Pairing of 49 active electrons in shells of a spherical metal cluster: quasi-spin bounds

Above four frozen levels, the model keeps five levels (1f, 2p, 1g, 2d, 1h) at ε = 0, 1.1, 1.8, 3.4, 3.9 (in model units), with room for 7, 3, 9, 5, 11 time-reversed pairs. Of the 49 electrons, one in 2d stays unpaired (seniority 1), and its fixed energy 3.4 is left out. With p_j pairs in level j, and S₊ = Σ S_j₊ creating a pair in any state,
H = 2.2 p₂ + 3.6 p₃ + 6.8 p₄ + 7.8 p₅ − G S₊S₋, G = 0.6.
Bound the lowest energy E in this sector.

Bounds are rounded outwards (lower ones down, upper ones up), and the terms that go into them to the safe side. Gaps come from the printed numbers, unless stated otherwise.

Blocking leaves Ω = 7, 3, 9, 4, 11 places for 24 pairs. The levels are quasi-spins 7/2, 3/2, 9/2, 2, 11/2, with S_j₊S_j₋ = p_j(Ω_j − p_j + 1). The Fermi sea p = (7, 3, 9, 4, 1) gives E ≤ 74 − 0.6·(7·1 + 3·1 + 9·1 + 4·1 + 1·11) = 53.6. The total quasi-spin is ≤ 17, so its Casimir gives S₊S₋ ≤ 24·11 = 264 and E ≥ 74 − 0.6·264 = −84.4. The state φ that attains 264 fills each level to 12/17, and has energy (12/17)·152 − 158.4 ≤ −51.1.

Pair vibrations (RPA). Close the lowest three levels, with 19 pairs and energy 39. Let b = S_j₋/√Ω_j above and S_j₊/√Ω_j below. Then b†b is at most the number of excitations and [b, b†] ≤ 1, so Bogoliubov's sum of squares for true bosons, if stable, still bounds H from below. Give the bosons the coupling 0.061, and bound the other 0.539 of G by the Casimir. The modes solve
7/z + 3/(z − 2.2) + 9/(z − 3.6) + 4/(6.8 − z) + 11/(7.8 − z) = 1/0.061.
At z = 5.94 the left side is at most 1.1785 + 0.8022 + 3.8462 + 4.6512 + 5.9140 < 1/0.061, so this chemical potential is stable, and the roots below that are ≤ 0.38, 2.37 and 4.69. Their shifts from the closed levels give the zero-point energy, and the five extra pairs count at the chemical potential, so E ≥ 39 + 5·5.94 − (0.38 − 0) − (2.37 − 2.2) − (4.69 − 3.6) − 0.539·264 ≥ −75.3.

Schur complement. The state φ draws 24 of 34 places without replacement, so its energy variance is (24·10/33)·[985.36/34 − (152/34)²] ≤ 65.42. Orthogonal to φ the quasi-spin is ≤ 16, so S₊S₋ ≤ 23·10 and H ≥ 74 − 0.6·230 = −64. With φ's energy rounded down, the lower root of (−51.11 − E)(−64 − E) = 65.42 gives E ≥ −67.9.

Two-level pieces. Write H as a sum of four pieces, each with one step of the spectrum and a share of G, so that E is at least the sum of their minima. With q pairs above level k, a piece is tridiagonal in q, for two quasi-spins that Perron–Frobenius makes maximal.
k | piece | quasi-spins | q | lowest ≥
1 | 2.2 q − 0.132 S₊S₋ | 7/2, 27/2 | 17 to 24 | 5.96
2 | 1.4 q − 0.102 S₊S₋ | 5, 12 | 14 to 24 | −4.00
3 | 3.2 q − 0.282 S₊S₋ | 19/2, 15/2 | 5 to 15 | −42.51
4 | 1 q − 0.084 S₊S₋ | 23/2, 11/2 | 1 to 11 | −15.00
Piece 1 has diagonal (11.792, 14.256, 17.248, 20.768, 24.816, 29.392, 34.496, 40.128) and off-diagonal −0.132·(√1260, √2052, √2400, √2352, √1980, √1380, √672). Shifted by −5.96, its pivots are 5.83, 4.53, 3.40, 2.50, 2.47, 9.48, 26.0, 34 > 0.
Summing all four, E ≥ −55.55.

Barta. No off-diagonal element of H is positive, so E is at least the least local energy Hψ/ψ of any ψ > 0. With the amplitude Π x_j^p_j on each placement of the 24 pairs, Hψ/ψ = Σ 2ε_j p_j − G[24 + (Σ p_j/x_j)(Σ (Ω_j − p_j) x_j)]. For x = 1, 0.909, 0.857, 0.73, 0.69, the five lowest of the 654 fillings p and the highest are
(7, 2, 0, 4, 11): 117.4 − 0.6·(24 + 30.622·8.622) ≥ −55.42
(6, 3, 0, 4, 11): 119.6 − 0.6·(24 + 30.722·8.713) ≥ −55.41
(0, 3, 6, 4, 11): 141.2 − 0.6·(24 + 31.723·9.571) ≥ −55.38
(7, 3, 0, 3, 11): 112.8 − 0.6·(24 + 30.352·8.443) ≥ −55.36
(0, 2, 7, 4, 11): 142.6 − 0.6·(24 + 31.79·9.623) ≥ −55.35
(2, 3, 9, 4, 6): 113 − 0.6·(24 + 29.978·8.45) ≥ −53.39
So E ≥ −55.42.

The projected BCS state (S₁₊ + 0.91 S₂₊ + 0.85 S₃₊ + 0.72 S₄₊ + 0.69 S₅₊)²⁴|blocked⟩/24! has a squared norm of about 7404, the t²⁴ coefficient of (1 + t)⁷ (1 + 0.8281 t)³ (1 + 0.7225 t)⁹ (1 + 0.5184 t)⁴ (1 + 0.4761 t)¹¹. It has ⟨p⟩ ≈ 5.53, 2.27, 6.57, 2.63, 7.01 and, from unrounded values, Σ 2ε_j⟨p_j⟩ ≤ 101.1443 and ⟨S₊S₋⟩ ≥ 258.9905, so E ≤ 101.1443 − 0.6·258.9905 ≤ −54.250. Barta's least and greatest local energies Hψ/ψ for a converged ψ > 0 (654 components, 30 ms) give −54.253 ≤ E ≤ −54.252, with ⟨p⟩ ≈ 5.54, 2.27, 6.57, 2.64, 6.99. That upper bound is a gain of 107.852 on the sea, of which this projected state misses 0.0019%.

The column G = 0.6 gives the gap from each lower bound above to −54.252, as a share of that gain. The other two use their own gains, and retuned, unrounded bounds.
method | G = 0.15 | G = 0.6 | G = 2.4 | time
Casimir | 174% | 28% | 6.3% | <1 ms
bosons | 101% | 20% | 4.5% | 0.1 s
Schur | 150% | 13% | 0.10% | <1 ms
two-level pieces | 22% | 1.2% | 0.065% | 70 ms
Barta | 18% | 1.1% | 0.053% | 50 ms